Solvable potentials from below for a Coulomb-plus-quartic potential in three dimensions

(a) A particle in three dimensions has H = −∇² + V with V = r⁴/4 + 2/r (ħ²/2m = 1). E₀ < E₁ < … are its levels among radial states. Bound the first levels from below, each by its own solvable potential, and enclose the spacing E₁ − E₀.
(b) As in (a), with V = 4r⁴ + 2/r.

Bounds are rounded outwards (lower ones down, upper ones up). Percentages and bounds on E₁ − E₀ come from the rounded numbers as printed.

(a) Here ∇²ψ = ψ″ + 2ψ′/r, with weight r².

By the min–max principle, V ≥ V₀ + C everywhere puts each level at least C above the matching level of V₀. The best V₀ can differ for each n.

Level n = 0. The harmonic potential V₀ = 4r²/9 has levels eₙ = (2/3)(4n + 3). Since
  r(V − V₀ − 115/81) = r⁵/4 − 4r³/9 − 115r/81 + 2 = (r − 4/3)²(r³/4 + 2r²/3 + 8r/9 + 9/8) + 13r²/216 ≥ 0
min–max gives E₀ ≥ 2 + 115/81 = 277/81.

Level n = 1. The harmonic potential V₀ = r² has levels eₙ = 4n + 3. Since
  r(V − V₀ − 8/25) = r⁵/4 − r³ − 8r/25 + 2 = (r − 8/5)²(r³/4 + 4r²/5 + 23r/25 + 184/875) + (24/35)(r − 73/50)² ≥ 0
min–max gives E₁ ≥ 7 + 8/25 = 183/25.

Level n = 2. The harmonic potential V₀ = 9r²/4 has levels eₙ = (3/2)(4n + 3). Since
  r(V − V₀ + 25/6) = r⁵/4 − 9r³/4 + 25r/6 + 2 = (r − 13/6)²(r³/4 + 13r²/12 + 61r/48 + 91/216) + 137r/5184 + 173/7776 ≥ 0
min–max gives E₂ ≥ 33/2 − 25/6 = 37/3.

Upper bounds. The eigenvalues of H on any two-dimensional subspace, its Ritz values, lie above E₀ and E₁ in turn. Take φ = r² e^(−3r) and the orthogonal χ = (r − 7/6)φ. Matrix elements are taken as (g, Hh) = ∫(g′h′ + Vgh). Averaging over the normalized φ², ⟨rⁿ⁺¹⟩/⟨rⁿ⟩ = (n + 7)/6, so ⟨1/r²⟩ = 6/5, ⟨1/r⟩ = 1, ⟨r⟩ = 7/6, ⟨r²⟩ = 14/9, ⟨r⁴⟩ = 35/9, ⟨r⁵⟩ = 385/54 and ⟨r⁶⟩ = 385/27. Then
  (φ, Hφ) = ⟨r⁴/4 + 9 − 10/r + 4/r²⟩ = 35/36 + 9 − 10 + 24/5 = 859/180
  (φ, Hχ) = ⟨r⁵/4 − 7r⁴/24 + 9r − 47/2 + 53/(3r) − 14/(3r²)⟩ = 385/216 − 245/216 + 21/2 − 47/2 + 53/3 − 28/5 = −77/270
  (χ, Hχ) = ⟨r⁶/4 − 7r⁵/12 + 49r⁴/144 + 9r² − 37r + 619/12 − 497/(18r) + 49/(9r²)⟩ = 385/108 − 2695/648 + 1715/1296 + 14 − 259/6 + 619/12 − 497/18 + 98/15 = 1489/720
  ‖χ‖² = ⟨r² − 7r/3 + 49/36⟩ = 14/9 − 49/18 + 49/36 = 7/36
The Ritz values solve (E − 859/180)(E − 1489/140) = 847/2025, so E₀ ≤ 9707/1260 − √((1847/630)² + 847/2025) < 4.8 and E₁ ≤ 9707/1260 + √((1847/630)² + 847/2025) < 10.8.

So 3.4 ≤ E₀ ≤ 4.8 and 7.3 ≤ E₁ ≤ 10.8, which gives 2.5 ≤ E₁ − E₀ ≤ 7.4. Numerically (not certified) the levels are 4.42, 9.47 and 15.50, so the lower bounds 3.4, 7.3 and 12.3 miss by 20%, 43% and 63% of the first spacing.

(b) Level n = 0. The harmonic potential V₀ = 4r² has levels eₙ = 2(4n + 3). Since
  r(V − V₀ − 3/2) = 4r⁵ − 4r³ − 3r/2 + 2 = r(r − 5/6)²(4r² + 20r/3 + 13/3) + (70/27)(r − 7/8)² + r/36 + 13/864 ≥ 0
min–max gives E₀ ≥ 6 + 3/2 = 15/2.

Level n = 1. The harmonic potential V₀ = 9r² has levels eₙ = 3(4n + 3). Since
  r(V − V₀ + 161/50) = 4r⁵ − 9r³ + 161r/50 + 2 = (r − 11/10)²(4r³ + 44r²/5 + 138r/25 + 12/125) + (7/5)(r − 29/25)² ≥ 0
min–max gives E₁ ≥ 21 − 161/50 = 889/50.

Level n = 2. With the same comparison to V₀ = 9r², min–max gives E₂ ≥ 33 − 161/50 = 1489/50.

Upper bounds. Take φ = r³ e^(−6r) and the orthogonal χ = (r − 3/4)φ. Averaging over the normalized φ², ⟨rⁿ⁺¹⟩/⟨rⁿ⟩ = (n + 9)/12, so ⟨1/r²⟩ = 18/7, ⟨1/r⟩ = 3/2, ⟨r⟩ = 3/4, ⟨r²⟩ = 5/8, ⟨r⁴⟩ = 55/96, ⟨r⁵⟩ = 715/1152 and ⟨r⁶⟩ = 5005/6912. Then
  (φ, Hφ) = ⟨4r⁴ + 36 − 34/r + 9/r²⟩ = 55/24 + 36 − 51 + 162/7 = 1753/168
  (φ, Hχ) = ⟨4r⁵ − 3r⁴ + 36r − 67 + 75/(2r) − 27/(4r²)⟩ = 715/288 − 55/32 + 27 − 67 + 225/4 − 243/14 = −173/504
  (χ, Hχ) = ⟨4r⁶ − 6r⁵ + 9r⁴/4 + 36r² − 100r + 385/4 − 297/(8r) + 81/(16r²)⟩ = 5005/1728 − 715/192 + 165/128 + 45/2 − 75 + 385/4 − 891/16 + 729/56 = 37301/24192
  ‖χ‖² = ⟨r² − 3r/2 + 9/16⟩ = 5/8 − 9/8 + 9/16 = 1/16
The Ritz values solve (E − 1753/168)(E − 37301/1512) = 29929/15876, so E₀ ≤ 26539/1512 − √((5381/756)² + 29929/15876) < 10.4 and E₁ ≤ 26539/1512 + √((5381/756)² + 29929/15876) < 24.9.

So 7.5 ≤ E₀ ≤ 10.4 and 17.7 ≤ E₁ ≤ 24.9, which gives 7.3 ≤ E₁ − E₀ ≤ 17.4. Numerically (not certified) the levels are 9.36, 21.95 and 37.13, so the lower bounds 7.5, 17.7 and 29.7 miss by 15%, 34% and 59% of the first spacing.